An exciton in an anisotropic sheet

The reduced masses along x and y are 1 and 4/3. In effective atomic units H = ½p_x² + 0.375p_y² − 1/r. Enclose E, the second level with even parity under x → −x and even parity under y → −y, in the 2D continuum.

Bounds are rounded outwards (lower ones down, upper ones up), and each ε up to which W ≥ 0 is proved is rounded down. Gaps and percentages come from the printed numbers.

Lowering every inverse mass to 0.75 leaves a Coulomb level with n = 3/2, so E ≥ −1/(2·0.75·1.5²) ≥ −0.2963.

To prove E ≥ ε, show that H − ε has at most one negative eigenvalue. For a share t of the kinetic energy, write H − ε = [t(p² + λ²)/2 − 1/r] + W. The bracket is diagonal in the Sturmians, which are Coulomb functions with the common exponent λ and ⟨1/r⟩ = 1. Its entries are tλn − 1, with n = radial nodes + |m| + ½, so only the first few are negative. W is a sum of squares ‖Xψ‖². Projecting each Xψ on a few Sturmians can only lower it, and leaves a finite matrix (Bazley–Fox).

Take t = 0.75, λ = 0.85 and ε = −0.271, so that W = 0.125p_x² + 0.0000625. Drop the last term, which is positive. Let c₁ to c₁₂ be ψ's coefficients on (n, abs(m)) = (1/2, 0), (3/2, 0), (5/2, 0), (5/2, 2), (7/2, 0), (7/2, 2), (9/2, 0), (9/2, 2), (9/2, 4), (11/2, 0), (11/2, 2), (11/2, 4). The bracket is nonnegative on all others, and on these it gives
  −0.68125c₁² − 0.04375c₂² + 0.59375c₃² + 0.59375c₄² + 1.23125c₅² + 1.23125c₆² + 1.86875c₇² + 1.86875c₈² + 1.86875c₉² + 2.50625c₁₀² + 2.50625c₁₁² + 2.50625c₁₂².
Projected on n ≤ 9/2, the term in p_x² adds
  0.02479(c₁ + (6/7)c₂ − (5/14)c₃ − (25√3/28)c₄ − (1/2)c₅ − (√15/4)c₆ − (9/14)c₇ − (9√5/28)c₈ − (5/14)c₁₀ − (√105/28)c₁₁)²
  + 0.04554(c₂ + (3/4)c₃ + (√3/8)c₄ − (7/12)c₅ − (7√15/24)c₆ − (3/4)c₇ − (3√5/8)c₈ − (5/12)c₁₀ − (√105/24)c₁₁)²
  + 0.05977(c₃ + (√3/6)c₄ + (5/9)c₅ + (√15/18)c₆ − c₇ − (√5/2)c₈ − (5/9)c₁₀ − (√105/18)c₁₁)²
  + 0.06403(c₄ + (7√5/45)c₆ − (√15/15)c₈ − (2√105/15)c₉ − (√35/45)c₁₁ − (2√105/45)c₁₂)²
  + 0.05903(c₅ + (√15/10)c₆ − c₁₀ − (√105/10)c₁₁)²
  + 0.06198(c₆ − (√7/7)c₁₁ − (2√21/7)c₁₂)².
The sum has the diagonal −0.656, 0.0200, 0.682, 0.724, 1.33, 1.39, 1.96, 1.99, 1.99, 2.59, 2.61, 2.63. Eliminating c₁₂ down to c₁ gives the pivots 2.63, 2.61, 2.59, 1.99, 1.99, 1.96, 1.39, 1.32, 0.718, 0.672, 0.011, −0.688. With only one negative pivot, E ≥ −0.271.

Now every square is projected on n ≤ N + 1 and abs(m) ≤ max abs(m) + 1. The upper bound is Rayleigh–Ritz's on n ≤ N, with its own λ, and both are checked in interval arithmetic.
N | max abs(m) | functions | λ | t | lower | upper | gap/binding | seconds, given λ
3/2 | 1 | 2 | 0.85 | 0.75 | −0.276 | −0.2538 | 0.086 | 0.06
5/2 | 2 | 4 | 0.85 | 0.74 | −0.270 | −0.2545 | 0.060 | 0.06
9/2 | 4 | 9 | 0.85 | 0.72 | −0.2643 | −0.25685 | 0.029 | 0.06
13/2 | 6 | 16 | 0.85 | 0.72 | −0.2613 | −0.25718 | 0.016 | 0.06
19/2 | 9 | 30 | 0.85 | 0.71 | −0.2596 | −0.25728 | 0.0090 | 0.06
27/2 | 10 | 54 | 0.85 | 0.71 | −0.2586 | −0.25731 | 0.0050 | 0.07
39/2 | 12 | 98 | 0.85 | 0.71 | −0.25796 | −0.257326 | 0.0025 | 0.09
55/2 | 15 | 168 | 0.85 | 0.71 | −0.25766 | −0.257329 | 0.0013 | 0.1
79/2 | 19 | 310 | 0.85 | 0.71 | −0.25750 | −0.257330 | 6.6e-4 | 0.3
111/2 | 24 | 572 | 0.85 | 0.71 | −0.257417 | −0.257330 | 3.4e-4 | 0.8
The binding energy obeys 0.257330 ≤ −E ≤ 0.257417, and relative gaps use its lower end. The earlier lower bounds fall short of the best upper one by 15% (heaviest mass) and 5.3% (the worked projection).

At N = 79/2 and ε = −0.25750, W = 0.145p_x² + 0.02p_y² + 0.0010125. Without the term in p_x², the bound is −0.305; without p_y², the bound is −0.2650.

Keeping only the lowest angular momenta, at N = 79/2 and the same λ, with t searched afresh:
max abs(m) | its weight in ψ at N = 111/2 (uncertified) | lower | upper
0 | 0.9966 | −0.25799 | −0.2539
2 | 0.0033 | −0.25750 | −0.25730
4 | 1.8e-5 | −0.25750 | −0.257330
6 | 8.8e-8 | −0.25750 | −0.257330
8 | 4.0e-10 | −0.25750 | −0.257330

At N = 79/2 and λ = 0.85, a small t leaves more Sturmians with tλn < 1, and a large t makes W ≥ 0 fail sooner:
t | 1/(tλ) | W ≥ 0 is proved up to ε = | lower
0.07 | 16.8 | −0.0253 | −0.306
0.2 | 5.88 | −0.0723 | −0.2606
0.4 | 2.94 | −0.1445 | −0.25827
0.71 | 1.66 | −0.2565 | −0.25750
0.72 | 1.63 | −0.2601 | −0.26011

The best Ritz function's moments (uncertified) are ⟨1/r⟩ ≈ 0.515, ⟨x²⟩ ≈ 5.57, ⟨y²⟩ ≈ 5.34, ⟨p_x²⟩ ≈ 0.247 and ⟨p_y²⟩ ≈ 0.357.

Other levels, bounded the same way:
sector | level | lower | upper | level − E ≥ | ≤
even in x, odd in y | 1 | −0.27503 | −0.27502 | −0.01770 | −0.01760
odd in x, even in y | 1 | −0.23822 | −0.23819 | 0.01911 | 0.01923
odd in x, odd in y | 1 | −0.09202 | −0.09201 | 0.16531 | 0.16541
even in x, even in y | 1 | −2.30499 | −2.30468 | −2.04766 | −2.04726

Varying the mass along y:
mass along y | binding at least | at most
0.4 | 0.14435 | 0.14451
14/15 | 0.21472 | 0.21474
4/3 | 0.25733 | 0.25742
28/15 | 0.30757 | 0.30783